Sum-rule bounds on the polarizability of cyclic S₂N₂

S₂N₂ is a rhombus with S on the y axis and N on the z axis. It has S–N = 1.67 Å and ∠NSN = 90°. Ĥ is the Coulomb Hamiltonian of 10 electrons (36 more are frozen) in 10 orbitals: 2b₃u² 5b₂u² 4b₁u² 1b₂g² 2b₁g² of Hartree–Fock (RHF) in aug-cc-pVDZ, and the 5 virtual combinations spanning their coupled response to an electric field along z. Its rounded integrals define a finite-basis problem, not the continuum one. Energies are in Eh, with totals counted from E(RHF) = −903.829 Eh. The Fock levels are 2b₃u −0.621 (57% on S), 5b₂u −0.475 (69% on S), 4b₁u −0.456 (91% on N), 1b₂g −0.392 (100% on N), 2b₁g −0.390 (100% on S), v₁ 0.079, v₂ 0.271, v₃ 0.290, v₄ 0.378 and v₅ 0.454. Percentages are uncertified weights of orbitals on sets of like atoms and, below, of vectors in excitations i → a of the RHF determinant (only the largest are listed).

ψ is the lowest of 2528 ¹Ag states (in D₂h). An excited state n, at ω above it, has strength s = |⟨n|Z|ψ⟩|², where Z sums the electrons' coordinates. Bound α_zz = 2Σs/ω in atomic units, from the sums m_k = Σsωᵏ, which are expectation values in ψ, and a sharp floor under ω. Bounds are rounded outwards. Widths are taken from the printed bounds; other table entries, intermediate steps and diagnostics use unrounded values.

Z takes ψ into 2428 excited ¹B₁u states, as 35% 1b₂g → v₁, 23% 4b₁u → v₃ and 18% 5b₂u → v₂. The lowest (90% 1b₂g → v₁) has ω ≥ Δ = 0.291. Both ψ and Δ come from an untimed diagonalization, and are then verified. The sums are m₀ = 9.14587, m₁ = 4.79094, m₂ = 2.74052 and m₃ = 1.72705. Putting every ω at Δ gives Unsöld's α_zz ≤ 2m₀/Δ = 18.292/0.291 ≈ 62.9. The mean is a₁ = m₁/m₀ = 0.52384, so by convexity α_zz ≥ 18.292/0.52384 ≈ 34.9. With the variance b₁² = m₂/m₀ − a₁² ≈ 0.02524, the worst case is a 2×2 matrix with elements a₁, b₁ and a* that has one level at Δ. That needs a* = 0.291 + 0.02524/(0.52384 − 0.291) ≈ 0.3994, so α_zz ≤ 18.292/(0.52384 − 0.02524/0.3994) ≈ 39.8. From m₃ the true element is a₂ ≈ 0.7387, and 18.292/(0.52384 − 0.02524/0.7387) ≈ 37.3 is a lower bound again. In general the sums through m_2k fix k Lanczos steps, and α_zz = 2m₀/(a₁ − b₁²/(a₂ − b₂²/…)). As the derivatives of 1/ω alternate in sign, this is too low when cut off after a_k (Gauss), and too high when closed by the a* that puts a pole at Δ (Radau):
k | a_k | b_k | a* | α_zz ≥ | ≤ | width/middle
1 | 0.5238 | 0.1589 | 0.3994 | 34.9 | 39.8 | 13%
2 | 0.7387 | 0.5069 | 1.048 | 37.3 | 38.7 | 3.7%
3 | 1.219 | 0.4380 | 1.414 | 38.42 | 38.64 | 0.57%
4 | 1.767 | 0.6042 | 1.326 | 38.583 | 38.618 | 0.091%
5 | 1.813 | 0.6669 | 1.204 | 38.6071 | 38.6144 | 0.019%

The 5 steps take 51 ms. At k = 2, Gauss puts the rounded strengths 7.134 at 0.439 and 2.011 at 0.823, and Radau 2.225 at 0.291, 6.820 at 0.586 and 0.101 at 1.434. The uncertified spectrum's main lines are 2.13 at 0.292 (90% 1b₂g → v₁), 1.15 at 0.523 (73% 4b₁u → v₃) and 5.49 at 0.590 (45% 5b₂u → v₂). Radau's pole at Δ gives 40% of its bound, and the real level 38% of α_zz. The upper side has 6.3% of the unrounded slack. The oscillator strengths sum to 2m₁ = 9.58, against 10 active electrons.

For comparison, coupled Hartree–Fock with all electrons and all of aug-cc-pVDZ gives α_zz = 49.3 (uncertified). At a frequency ν < 0.291, 2/ω becomes 1/(ω − ν) + 1/(ω + ν). At k = 5, the ν² coefficient of α_zz lies in [242.92, 243.92], and α_zz(ν) in:
ν | k = 1 | k = 2 | k = 5
0.087 | [35.9, 42.1] | [38.7, 40.8] | [40.583, 40.601]
0.17 | [39.0, 51.6] | [43.2, 48.8] | [48.32, 48.44]
0.26 | [46.3, 122.8] | [55.3, 105.0] | [97.7, 102.3]